A lower bound worked in full for HCNH⁻, (4e, 4o)

The model geometry is planar Cs, with these bond lengths in Å: C–N 1.30; C–H1 1.18; N–H2 1.05. Angles: H1–C–N 111°, H2–N–C 113°. Dihedral: H1–C–N–H2 0°. H is the Coulomb Hamiltonian of 4 electrons in the 4 natural orbitals of a ¹A′ CASSCF/cc-pVDZ solution, with 6 inner orbitals (6 a′) kept full.

Orbitals (Cs labels; main atomic weights):
1 (a′): σ(C–N); N 2p 51%, C 2p 35%
2 (a″): π(C–N); N 2p 63%, C 2p 36%
3 (a″): π*(C–N); C 2p 61%, N 2p 36%
4 (a′): σ*(C–N); C 2p 35%, N 2p 25%, C 2s 20%

With E_pq = Σ_σ a†_pσ a_qσ, and leaving out the constant energy of the nuclei and inner orbitals, H = Σ h_pq E_pq + ½ Σ (pq|rs)(E_pq E_rs − δ_qr E_ps). The integrals below, rounded to whole millihartrees (mEh), define this finite model, whose lower bounds say nothing about the continuum. Those not related to them by permutation symmetry are zero.
h₁₁ = −2274, h₂₂ = −1703, h₃₃ = −1356, h₄₄ = −1108, h₁₄ = −172, h₂₃ = 202
(11|11) = 751, (22|22) = 509, (33|33) = 551, (44|44) = 760, (11|22) = 545, (11|33) = 551, (11|44) = 729, (22|33) = 510, (22|44) = 552, (33|44) = 585
(12|12) = 45, (13|13) = 18, (14|14) = 176, (23|23) = 154, (24|24) = 29, (34|34) = 47
(11|14) = 61, (11|23) = −60, (12|13) = −3, (12|24) = 6, (12|34) = −40, (13|24) = −22, (14|22) = 58, (14|23) = −128, (14|33) = 32, (14|44) = 51, (22|23) = −78, (23|33) = −46, (23|44) = −53, (24|34) = −2

Enclose its lowest singlet energy E by a trial state and a certificate short enough to check.

Energy bounds are rounded outwards (lower ones down, upper ones up), and floors on eigenvalues and the certificate's constant are rounded down. Gaps come from the printed energies.

The determinant Φ with occupations |2200⟩ has E₀ = 2h₁₁ + 2h₂₂ + (11|11) + (22|22) + 4(11|22) − 2(12|12) = −4604. These orthogonal functions have its spin:
E₃₂E₄₁Φ, with squared norm 4 and coupling to Φ −2(13|24) + 4(14|23) = −468
E₃₂²Φ/2, with coupling to Φ (23|23) = 154, lies −2h₂₂ + 2h₃₃ − (22|22) + (33|33) − 4(11|22) + 4(11|33) + 2(12|12) − 2(13|13) = 814 above it
E₄₁²Φ/2, with coupling to Φ (14|14) = 176
E₃₁²E₄₂²Φ/4, with coupling to Φ 0
On Φ and these, H − E₀ has the lower triangle [0; −468, 7582; 154, −432, 814; 176, −432, 0, 2401; 0, −468, 176, 154, 3233]. The coefficients 1, 0.05, −0.16, −0.06, 0.02 give E ≤ −4604 − 60.3978/1.0396 ≤ −4662.09. Full CI, which is numerically exact, gives E ≤ −4664.481, so the correlation energy E₀ − E is 60.481 mEh.

On 4 electrons, H is a sum over pairs of K = (h + h′)/3 + v, where h and h′ act on the pair's two electrons and v is their repulsion. A singlet has on average 3 singlet and 3 triplet pairs. Each costs at least K's lowest eigenvalue for its spin (the D condition). The normalized pair 11 has 2×(−2274)/3 + 751 = −765.0, and 12 has (−2274 − 1703)/3 + 545 ± 45. Here are K's blocks, as rounded lower triangles, each with a floor on its eigenvalues that was proved by exact elimination.
Singlet 11, 14, 22, 23, 33, 44: [−765.0; 5.2, −222.3; 45.0, 8.5, −626.3; −4.2, −62.0, −15.1, −355.7; 18.0, 0, 154.0, 30.2, −353.0; 176.0, −9.0, 29.0, −2.8, 47.0, 21.3] ≥ −812.2
Singlet 12, 13, 24, 34: [−735.7; 4.3, −641.0; 6.7, −168.0, −356.0; −150.0, −25.3, 12.3, −189.3] ≥ −774.5
Triplet 12, 13, 24, 34: [−825.7; 10.3, −677.0; 5.3, 88.0, −414.0; 106.0, 25.3, 16.3, −283.3] ≥ −845.9
Triplet 14, 23: [−574.3; −18.0, −663.7] ≥ −667.2
So E ≥ −3×812.2 − 3×845.9 = −4974.3, a gap of 512% of the correlation energy.

Holes give the Q condition. The full shell has the Fock elements F₁₁ = −2274 + 751 + 2×545 − 45 + 2×551 − 18 + 2×729 − 176 = 1888, F₂₂ = −1703 + 509 + 2×545 − 45 + 2×510 − 154 + 2×552 − 29 = 1792, F₃₃ = −1356 + 551 + 2×551 − 18 + 2×510 − 154 + 2×585 − 47 = 2268, F₄₄ = −1108 + 760 + 2×729 − 176 + 2×552 − 29 + 2×585 − 47 = 3132, F₁₄ = 114 and F₂₃ = −143, and the energy tr(h + F) = 2639. Its 4 holes have −F for h and the same repulsion, and form 3 singlet and 3 triplet pairs.
Singlet 11, 14, 22, 23, 33, 44: [−507.7; 32.5, −768.3; 45.0, 8.5, −685.7; −4.2, −62.0, −42.9, −689.3; 18.0, 0, 154.0, 2.4, −961.0; 176.0, 18.4, 29.0, −2.8, 47.0, −1328.0] ≥ −1368.9
Singlet 12, 13, 24, 34: [−636.7; −15.3, −816.3; 26.0, −168.0, −1060.3; −150.0, −6.0, −7.3, −1168.0] ≥ −1208.0
Triplet 12, 13, 24, 34: [−726.7; −9.3, −852.3; −14.0, 88.0, −1118.3; 106.0, 6.0, −3.3, −1262.0] ≥ −1282.4
Triplet 14, 23: [−1120.3; −18.0, −997.3] ≥ −1123.0
So E ≥ 2639 − 3×1368.9 − 3×1282.4 = −5314.9, a gap of 1075%.

Subtracting squares first does better. Let γ_pq = ⟨E_pq⟩ and Γ_pq,rs = Σ_στ ⟨a†_pσ a†_qτ a_sτ a_rσ⟩ = Γ_qp,sr = Γ_rs,pq in a real state, so that ⟨H⟩ = Σ h_pq γ_pq + ½ Σ (pr|qs) Γ_pq,rs. ‖B‖² is ⟨B†B⟩ summed over any spin components, P†_pq = a†_p↑a†_q↓ + a†_q↑a†_p↓ (one term if p = q), T†_pq creates a normalized triplet pair, and σ_pq = a†_p σ a_q with Pauli's matrices.
s₁ = ‖E₁₄ − 0.4E₂₃ − 0.17E₃₂ + 0.11E₄₁‖² = 0.0121γ₁₁ + 0.0289γ₂₂ + 0.16γ₃₃ + γ₄₄ + 1.0121Γ₁₄,₄₁ + 0.1889Γ₂₃,₃₂ + 0.22Γ₁₁,₄₄ − 0.428Γ₁₂,₄₃ − 0.8374Γ₁₃,₄₂ + 0.136Γ₂₂,₃₃
s₂ = ‖T†₁₄‖² = 3 − 1.5γ₁₁ − 1.5γ₄₄ + 0.5Γ₁₄,₁₄ − 0.5Γ₁₄,₄₁
s₃ = ‖E₁₂ − 0.66E₄₃ − 0.28E₁₃‖² = γ₂₂ + 0.514γ₃₃ − 0.56γ₂₃ + Γ₁₂,₂₁ + 0.0784Γ₁₃,₃₁ + 0.4356Γ₃₄,₄₃ − 0.56Γ₁₂,₃₁ − 1.32Γ₁₃,₂₄ + 0.3696Γ₁₃,₃₄
s₄ = ‖P†₁₁ + 0.2P†₂₂ + 0.08P†₄₄ + 0.06P†₃₃‖² = 1.05 − γ₁₁ − 0.04γ₂₂ − 0.0036γ₃₃ − 0.0064γ₄₄ + 0.5Γ₁₁,₁₁ + 0.02Γ₂₂,₂₂ + 0.0018Γ₃₃,₃₃ + 0.0032Γ₄₄,₄₄ + 0.2Γ₁₁,₂₂ + 0.06Γ₁₁,₃₃ + 0.08Γ₁₁,₄₄ + 0.012Γ₂₂,₃₃ + 0.016Γ₂₂,₄₄ + 0.0048Γ₃₃,₄₄
s₅ = ‖σ₁₄ − 0.56σ₂₃ + 0.12σ₃₂ − 0.09σ₄₁‖² = 0.0243γ₁₁ + 0.0432γ₂₂ + 0.9408γ₃₃ + 3γ₄₄ − 2.0162Γ₁₄,₁₄ − 1.0081Γ₁₄,₄₁ − 0.656Γ₂₃,₂₃ − 0.328Γ₂₃,₃₂ + 0.54Γ₁₁,₄₄ − 0.6816Γ₁₂,₃₄ − 0.3408Γ₁₂,₄₃ + 2.2832Γ₁₃,₂₄ + 1.1416Γ₁₃,₄₂ + 0.4032Γ₂₂,₃₃
s₆ = ‖E₂₃ + 0.43E₁₄ + 0.12E₃₂ − 0.07E₄₁‖² = 0.0049γ₁₁ + 0.0144γ₂₂ + γ₃₃ + 0.1849γ₄₄ + 0.1898Γ₁₄,₄₁ + 1.0144Γ₂₃,₃₂ − 0.0602Γ₁₁,₄₄ − 0.0368Γ₁₂,₄₃ + 0.8432Γ₁₃,₄₂ + 0.24Γ₂₂,₃₃
s₇ = ‖E₂₄ + 0.06E₁₂ + 0.06E₂₁‖² = 0.0036γ₁₁ + 0.0036γ₂₂ + γ₄₄ + 0.12γ₁₄ + 0.0072Γ₁₂,₂₁ + Γ₂₄,₄₂ + 0.0072Γ₁₁,₂₂ + 0.12Γ₁₂,₂₄ + 0.12Γ₁₄,₂₂
s₈ = ‖E₁₃ + 0.3E₁₂ + 0.03E₄₃‖² = 0.09γ₂₂ + 1.0009γ₃₃ + 0.6γ₂₃ + 0.09Γ₁₂,₂₁ + Γ₁₃,₃₁ + 0.0009Γ₃₄,₄₃ + 0.6Γ₁₂,₃₁ + 0.018Γ₁₃,₂₄ + 0.06Γ₁₃,₃₄
s₉ = ‖P†₂₂ − 0.32P†₂₃ + 0.16P†₃₃‖² = 1.2304 − 1.1024γ₂₂ − 0.128γ₃₃ + 0.7424γ₂₃ + 0.5Γ₂₂,₂₂ + 0.1024Γ₂₃,₂₃ + 0.1024Γ₂₃,₃₂ + 0.0128Γ₃₃,₃₃ − 0.64Γ₂₂,₂₃ + 0.16Γ₂₂,₃₃ − 0.1024Γ₂₃,₃₃
s₁₀ = ‖P†₂₂ − 0.21P†₁₁ + 0.16P†₃₃ + 0.03P†₄₄‖² = 1.0706 − 0.0441γ₁₁ − γ₂₂ − 0.0256γ₃₃ − 0.0009γ₄₄ + 0.02205Γ₁₁,₁₁ + 0.5Γ₂₂,₂₂ + 0.0128Γ₃₃,₃₃ + 0.00045Γ₄₄,₄₄ − 0.21Γ₁₁,₂₂ − 0.0336Γ₁₁,₃₃ − 0.0063Γ₁₁,₄₄ + 0.16Γ₂₂,₃₃ + 0.03Γ₂₂,₄₄ + 0.0048Γ₃₃,₄₄

In ⟨H⟩ − 508s₁ − 96.6s₂ − 119.6s₃ − 239s₄ − 41s₅ − 106s₆ − 93.7s₇ − 92.7s₈ − 56s₉ − 27s₁₀, these coefficients change:
constant: −3×96.6 − 1.05×239 − 1.2304×56 − 1.0706×27 ≥ −638.56
γ₁₁: −2274 − 0.0121×508 + 1.5×96.6 + 239 − 0.0243×41 − 0.0049×106 − 0.0036×93.7 + 0.0441×27 ≈ −1896.91
γ₂₂: −1703 − 0.0289×508 − 119.6 + 0.04×239 − 0.0432×41 − 0.0144×106 − 0.0036×93.7 − 0.09×92.7 + 1.1024×56 + 27 ≈ −1750.96
γ₃₃: −1356 − 0.16×508 − 0.514×119.6 + 0.0036×239 − 0.9408×41 − 106 − 1.0009×92.7 + 0.128×56 + 0.0256×27 ≈ −1727.39
γ₄₄: −1108 − 508 + 1.5×96.6 + 0.0064×239 − 3×41 − 0.1849×106 − 93.7 + 0.0009×27 ≈ −1705.85
γ₁₄: −344 − 0.12×93.7 ≈ −355.24
γ₂₃: 404 + 0.56×119.6 − 0.6×92.7 − 0.7424×56 ≈ 373.78
Γ₁₁,₁₁: 375.5 − 0.5×239 − 0.02205×27 ≈ 255.4
Γ₁₂,₂₁: 45 − 119.6 − 0.0072×93.7 − 0.09×92.7 ≈ −83.62
Γ₁₃,₃₁: 18 − 0.0784×119.6 − 92.7 ≈ −84.08
Γ₁₄,₁₄: 729 − 0.5×96.6 + 2.0162×41 ≈ 763.36
Γ₁₄,₄₁: 176 − 1.0121×508 + 0.5×96.6 + 1.0081×41 − 0.1898×106 ≈ −268.63
Γ₂₂,₂₂: 254.5 − 0.02×239 − 0.5×56 − 0.5×27 = 208.22
Γ₂₃,₂₃: 510 + 0.656×41 − 0.1024×56 ≈ 531.16
Γ₂₃,₃₂: 154 − 0.1889×508 + 0.328×41 − 1.0144×106 − 0.1024×56 ≈ −41.77
Γ₂₄,₄₂: 29 − 93.7 = −64.7
Γ₃₃,₃₃: 275.5 − 0.0018×239 − 0.0128×56 − 0.0128×27 ≈ 274.01
Γ₃₄,₄₃: 47 − 0.4356×119.6 − 0.0009×92.7 ≈ −5.18
Γ₄₄,₄₄: 380 − 0.0032×239 − 0.00045×27 ≈ 379.22
Γ₁₁,₂₂: 45 − 0.2×239 − 0.0072×93.7 + 0.21×27 ≈ 2.2
Γ₁₁,₃₃: 18 − 0.06×239 + 0.0336×27 ≈ 4.57
Γ₁₁,₄₄: 176 − 0.22×508 − 0.08×239 − 0.54×41 + 0.0602×106 + 0.0063×27 ≈ 29.53
Γ₁₂,₂₄: 12 − 0.12×93.7 ≈ 0.76
Γ₁₂,₃₁: −6 + 0.56×119.6 − 0.6×92.7 ≈ 5.36
Γ₁₂,₃₄: −44 + 0.6816×41 ≈ −16.05
Γ₁₂,₄₃: −256 + 0.428×508 + 0.3408×41 + 0.0368×106 ≈ −20.7
Γ₁₃,₂₄: −80 + 1.32×119.6 − 2.2832×41 − 0.018×92.7 ≈ −17.41
Γ₁₃,₃₄: −0.3696×119.6 − 0.06×92.7 ≈ −49.77
Γ₁₃,₄₂: −256 + 0.8374×508 − 1.1416×41 − 0.8432×106 ≈ 33.21
Γ₁₄,₂₂: 12 − 0.12×93.7 ≈ 0.76
Γ₂₂,₂₃: −156 + 0.64×56 = −120.16
Γ₂₂,₃₃: 154 − 0.136×508 − 0.012×239 − 0.4032×41 − 0.24×106 − 0.16×56 − 0.16×27 ≈ 26.79
Γ₂₂,₄₄: 29 − 0.016×239 − 0.03×27 ≈ 24.37
Γ₂₃,₃₃: −92 + 0.1024×56 ≈ −86.27
Γ₃₃,₄₄: 47 − 0.0048×239 − 0.0048×27 ≈ 45.72
Sharing each, unrounded, among its equal moments gives new integrals, and a new K.
Singlet 11, 14, 22, 23, 33, 44: [−753.80; 2.54, −706.19; 2.20, 0.53, −750.87; −4.24, −62.00, 3.14, −670.06; 4.57, 0, 26.79, 27.10, −603.58; 29.53, −11.61, 24.37, −2.83, 45.72, −378.78] ≥ −756.41
Singlet 12, 13, 24, 34: [−754.58; 4.97, −741.18; −0.83, 7.90, −664.97; −18.38, −52.09, 7.30, −564.59] ≥ −756.40
Triplet 12, 13, 24, 34: [−587.34; −0.38, −573.02; 1.59, −25.31, −535.57; 2.32, 2.32, 11.30, −554.23] ≥ −587.57
Triplet 14, 23: [−168.92; −18.00, −586.52] ≥ −587.30
So E ≥ −638.56 − 3×756.41 − 3×587.57 = −4670.50, a gap of 10%, and with the short trial state −4670.50 ≤ E ≤ −4662.09.

What each square buys, with the weights optimized afresh each time:
square | E ≥ with those up to it | E ≥ with all but it
s₁ | −4883 | −4819.7
s₂ | −4784.9 | −4732.9
s₃ | −4772.3 | −4765.5
s₄ | −4691.8 | −4750.6
s₅ | −4687.4 | −4683.1
s₆ | −4685.6 | −4681.8
s₇ | −4685.4 | −4676.8
s₈ | −4682.5 | −4685.4
s₉ | −4670.9 | −4681.2
s₁₀ | −4670.1 | −4670.9

A semidefinite program over all squares of aa, a†a† and a†a (DQG) certifies −4665.801 (a gap of 2.2%, in 0.02 s). Adding T1 and T2′, the sums of two squares of cubic operators whose three-electron terms cancel, gives −4664.514 (a gap of 0.055%, in 0.05 s).